Two-electron density-matrix bounds for HSB⁻, (7e, 6o)

The model geometry is Cs, with these bond lengths in Å: B–S 1.79; S–H 1.46. Angle: H–S–B 113°. H is the Coulomb Hamiltonian of 7 electrons in the 6 natural orbitals of a ²A′ CASSCF/cc-pVDZ solution, with 8 inner orbitals (7 a′, 1 a″) kept full. This finite model is defined by its integrals in double precision, and its lower bounds say nothing about the continuum.

Orbitals (Cs labels; main atomic weights):
1 (a″): S 3pπ
2 (a′): σ(S–H); S 3p 55%, H 1s 40%
3 (a′): on B; B 2s 71%, B 2p 25%
4 (a′): on B; B 2p 77%, H 1s 13%
5 (a″): B 2pπ
6 (a′): σ*(S–H); H 1s 39%, S 3p 39%

The determinant Φ with occupations |222100⟩ and unpaired spins up lies at −422.6883 hartree. E is H's lowest doublet eigenvalue, in millihartree (mEh) from there, and −E will be called the correlation energy. How closely does each positivity condition bound E, and what does it forbid?

Energy bounds are rounded outwards (lower ones down, upper ones up). The gaps and percentages that follow come from the printed numbers, and are rounded down where marked ≥.

⟨H⟩ is linear in the one- and two-electron density matrices (the moments), so its minimum under conditions that every state obeys is a lower bound, here certified in interval arithmetic. The minimizing moments are called the optimum. With annihilators a, occupations n = a†a and their total N, ⟨B†B⟩ ≥ 0 for any linear combination B of monomials aa (D), a†a† (Q) or a†a (G). For aaa (T1) or a†aa (T2), the three-electron terms cancel in ⟨B†B + BB†⟩ ≥ 0. With S_z = S = 1/2, the sum rules are ⟨X(N↑ − 4)⟩ = ⟨X(N↓ − 3)⟩ = ⟨XS₊⟩ = 0 for X = 1 or a†a. They fix 6 ↑↑, 12 ↑↓ and 3 ↓↓ electron pairs, and 1, 6 and 3 hole pairs. The 500 distinct moments fill blocks of these sizes.
operators | A′ | A″
D, Q, ΔS_z = 0 | 20 | 16
D, Q, ΔS_z = ±1 | 7 | 8
G, ΔS_z = 0 | 40 | 32
G, ΔS_z = ±1 | 20 | 16
T1, ΔS_z = ±1/2 | 44 | 46
T1, ΔS_z = ±3/2 | 8 | 12
T2, ΔS_z = ±1/2 | 156 | 150
T2, ΔS_z = ±3/2 | 44 | 46

H couples Φ by V = 86 mEh to a function with occupations |220120⟩ that lies Δ = 455 above it, so those two alone reach about Δ/2 − √(V² + Δ²/4) = −16. Full CI (108 ²A′ functions) gives a state Ψ with the leading weights |222100⟩ 0.941, |220120⟩ 0.030, |202102⟩ 0.0092, |212101⟩ 0.0054, |122011⟩ 0.0035, |202201⟩ 0.0021 and occupations 1.993, 1.967, 1.932, 0.999, 0.070, 0.039. Ψ proves E ≤ −40.1454 and is numerically exact, so a lower bound's gap to that is its own slack. Among cheaper upper bounds, CISD (45 functions) gives −38.81, CISDT (88 functions) gives −39.44 and CISDTQ (106 functions) gives −40.1452, with excitations counted by orbital occupations.

In the ladder, Pauli caps each spin orbital at one electron. An eigenvalue is the least value of a condition's mean square over B with coefficients of norm 1, and the last column has those below −10⁻⁵ of the next two conditions, at each optimum.
conditions | E ≥ | gap | gap over −E | seconds | eigenvalues
D | −2266 | 2225.8546 | 5544% | 0.2 | Q −2.5, G −8.8
D+Pauli | −1556 | 1515.8546 | 3776% | 0.2 | Q −1.0, G −4.3
DQ | −133.2 | 93.0546 | 232% | 0.2 | G −0.85, T1 −0.30
DG | −49.65 | 9.5046 | 24% | 0.3 | Q −0.032, T1 −0.033
DQG | −42.84 | 2.6946 | 6.7% | 0.4 | T1 −0.0065, T2 −0.011
DQG+T1 | −40.848 | 0.7026 | 1.8% | 0.7 | T2 −0.0018
DQG+T2 | −40.1825 | 0.0371 | 0.092% | 3.1 | T1 −0.00003
DQG+T1+T2 | −40.1778 | 0.0324 | 0.081% | 3.6 | –

D alone lets orbital 3 [on B] hold 3.45 electrons, and Pauli closes 32% of the D gap.

The D+Pauli optimum violates Q, for example on orbital 3 [on B]. For B = a†₃↑a†₃↓, B†B = (1−n₃↑)(1−n₃↓) = 1 − n₃↑ − n₃↓ + n₃↑n₃↓ has the mean 0.033 in Ψ, but −0.975 in that optimum. In all, Q closes 94% of the D+Pauli gap. Imposing this inequality alone gives E ≥ −1354, or 14% of the gain from Q.

The DQ optimum violates G, for example on orbitals 5 [B 2pπ] and 6 [σ*(S–H)]. For B = a†₅↑a₆↓, B†B = (1−n₅↑)n₆↓ = n₆↓ − n₅↑n₆↓ has the mean 0.013 in Ψ, but −0.094 in that optimum. In all, G closes 97% of the DQ gap. Imposing this inequality alone gives E ≥ −132.3, or 1.0% of the gain from G. All of G on these 2 orbitals gives E ≥ −129.4, or 4.2% of that gain.

The DG optimum violates Q, for example on orbitals 1 [S 3pπ] and 4 [on B]. For B = a†₁↑a†₄↑, B†B = (1−n₁↑)(1−n₄↑) = 1 − n₁↑ − n₄↑ + n₁↑n₄↑ has the mean 0.002 in Ψ, but −0.005 in that optimum. In all, Q closes 72% of the DG gap. Imposing this inequality alone gives E ≥ −49.55, or 1.5% of the gain from Q. All of Q on these 2 orbitals gives E ≥ −49.39, or 3.8% of that gain.

The DQG optimum violates T1, for example on orbitals 1 [S 3pπ], 3 [on B] and 5 [B 2pπ]. Take B₁ = a₃↓a₃↑a₁↓ and B₂ = a₅↓a₅↑a₁↓ (braces are anticommutators).
rounded mean of | Ψ | DQG
{B₁†, B₁} = n₁↓n₃↑n₃↓ + (1−n₁↓)(1−n₃↑)(1−n₃↓) = 1 − n₁↓ − n₃↑ − n₃↓ + n₁↓n₃↑ + n₁↓n₃↓ + n₃↑n₃↓ | 0.9616 | 0.9623
{B₂†, B₂} = n₁↓n₅↑n₅↓ + (1−n₁↓)(1−n₅↑)(1−n₅↓) | 0.0319 | 0.0287
{B₁†, B₂} = [n₁↓ + (1−n₁↓)]a†₃↑a†₃↓a₅↓a₅↑ = a†₃↑a†₃↓a₅↓a₅↑ | −0.1727 | −0.1735
In the last column the cross term's size exceeds the Cauchy–Schwarz limit √(0.9623×0.0287) = 0.1662. For B = B₁ + 5B₂, ⟨B†B + BB†⟩ = 0.9623 + 25×0.0287 − 10×0.1735 = −0.0552, against 0.0321 in Ψ. In all, T1 closes 74% of the DQG gap. Imposing this 2×2 block alone gives E ≥ −42.78, or 3.0% of the gain from T1. All of T1 on these 3 orbitals gives E ≥ −42.73, or 5.5% of that gain.

The DQG optimum violates T2, for example on orbitals 1 [S 3pπ], 3 [on B] and 5 [B 2pπ]. Take B₁ = a†₅↑a₃↑a₁↓ and B₂ = a†₃↓a₅↓a₁↓.
rounded mean of | Ψ | DQG
{B₁†, B₁} = n₁↓n₃↑(1−n₅↑) + (1−n₁↓)(1−n₃↑)n₅↑ = n₅↑ + n₁↓n₃↑ − n₁↓n₅↑ − n₃↑n₅↑ | 0.9604 | 0.9567
{B₂†, B₂} = n₁↓(1−n₃↓)n₅↓ + (1−n₁↓)n₃↓(1−n₅↓) | 0.0319 | 0.0285
{B₁†, B₂} = [n₁↓ + (1−n₁↓)]a†₃↑a†₃↓a₅↓a₅↑ = a†₃↑a†₃↓a₅↓a₅↑ | −0.1727 | −0.1735
In the last column the cross term's size exceeds the Cauchy–Schwarz limit √(0.9567×0.0285) = 0.1651. For B = B₁ + 5B₂, ⟨B†B + BB†⟩ = 0.9567 + 25×0.0285 − 10×0.1735 = −0.0658, against 0.0309 in Ψ. In all, T2 closes 99% of the DQG gap. Imposing this 2×2 block alone gives E ≥ −42.78, or 2.3% of the gain from T2. All of T2 on these 3 orbitals gives E ≥ −42.73, or 4.1% of that gain.

The DQG+T1 optimum violates T2, for example on orbitals 1 [S 3pπ], 2 [σ(S–H)], 3 [on B] and 5 [B 2pπ]. Take B₁ = a†₅↑a₃↓a₁↓, B₂ = a†₅↑a₂↓a₁↓ and B₃ = a†₃↑a₅↓a₁↓.
rounded mean of | Ψ | DQG+T1
{B₁†, B₁} = n₁↓n₃↓(1−n₅↑) + (1−n₁↓)(1−n₃↓)n₅↑ = n₅↑ + n₁↓n₃↓ − n₁↓n₅↑ − n₃↓n₅↑ | 0.96019 | 0.95755
{B₂†, B₂} = n₁↓n₂↓(1−n₅↑) + (1−n₁↓)(1−n₂↓)n₅↑ | 0.94447 | 0.94253
{B₃†, B₃} = n₁↓(1−n₃↑)n₅↓ + (1−n₁↓)n₃↑(1−n₅↓) | 0.03170 | 0.03115
{B₁†, B₂} = [n₁↓(1−n₅↑) − (1−n₁↓)n₅↑]a†₃↓a₂↓ = (n₁↓ − n₅↑)a†₃↓a₂↓ | 0.00290 | 0.00287
{B₁†, B₃} = −[n₁↓ + (1−n₁↓)]a†₃↑a†₃↓a₅↓a₅↑ = −a†₃↑a†₃↓a₅↓a₅↑ | 0.17274 | 0.17271
{B₂†, B₃} = [n₁↓ + (1−n₁↓)]a†₂↓a†₃↑a₅↓a₅↑ = a†₂↓a†₃↑a₅↓a₅↑ | 0.01538 | 0.01599
For B = 7B₁ + B₂ − 39B₃, the last column gives ⟨B†B + BB†⟩ = 49×0.95755 + 0.94253 + 1521×0.03115 + 14×0.00287 − 546×0.17271 − 78×0.01599 = −0.26507, against 0.73440 in Ψ. In all, T2 closes 95% of the DQG+T1 gap. Imposing this 3×3 block alone gives E ≥ −40.844, or 0.6% of the gain from T2. All of T2 on these 4 orbitals gives E ≥ −40.840, or 1.2% of that gain.

The optima's moments, here and above, are uncertified. In this selection, n with no arrow counts both spins.
rounded mean of | Ψ | DQG+T1+T2 | DQG+T1 | DQG | DQ
n₁ | 1.993 | 1.993 | 1.991 | 1.986 | 1.610
n₂ | 1.967 | 1.967 | 1.967 | 1.966 | 1.672
n₃ | 1.932 | 1.932 | 1.930 | 1.926 | 1.548
n₄ | 0.999 | 0.999 | 1.000 | 1.003 | 1.221
n₅ | 0.070 | 0.070 | 0.074 | 0.078 | 0.518
n₆ | 0.039 | 0.039 | 0.039 | 0.040 | 0.432
a†₅↑a†₅↓a₃↓a₃↑ | −0.173 | −0.173 | −0.173 | −0.173 | −0.146
a†₆↑a†₆↓a₂↓a₂↑ | −0.096 | −0.096 | −0.098 | −0.099 | −0.085
a†₅↑a†₅↓a₁↓a₁↑ | −0.026 | −0.027 | −0.030 | −0.038 | −0.126

So −40.1778 ≤ E ≤ −40.1454. CISD provably holds at least 38.81/42.84 ≥ 90.5% of the correlation energy by DQG, and 38.81/40.1778 ≥ 96.5% by DQG+T1+T2.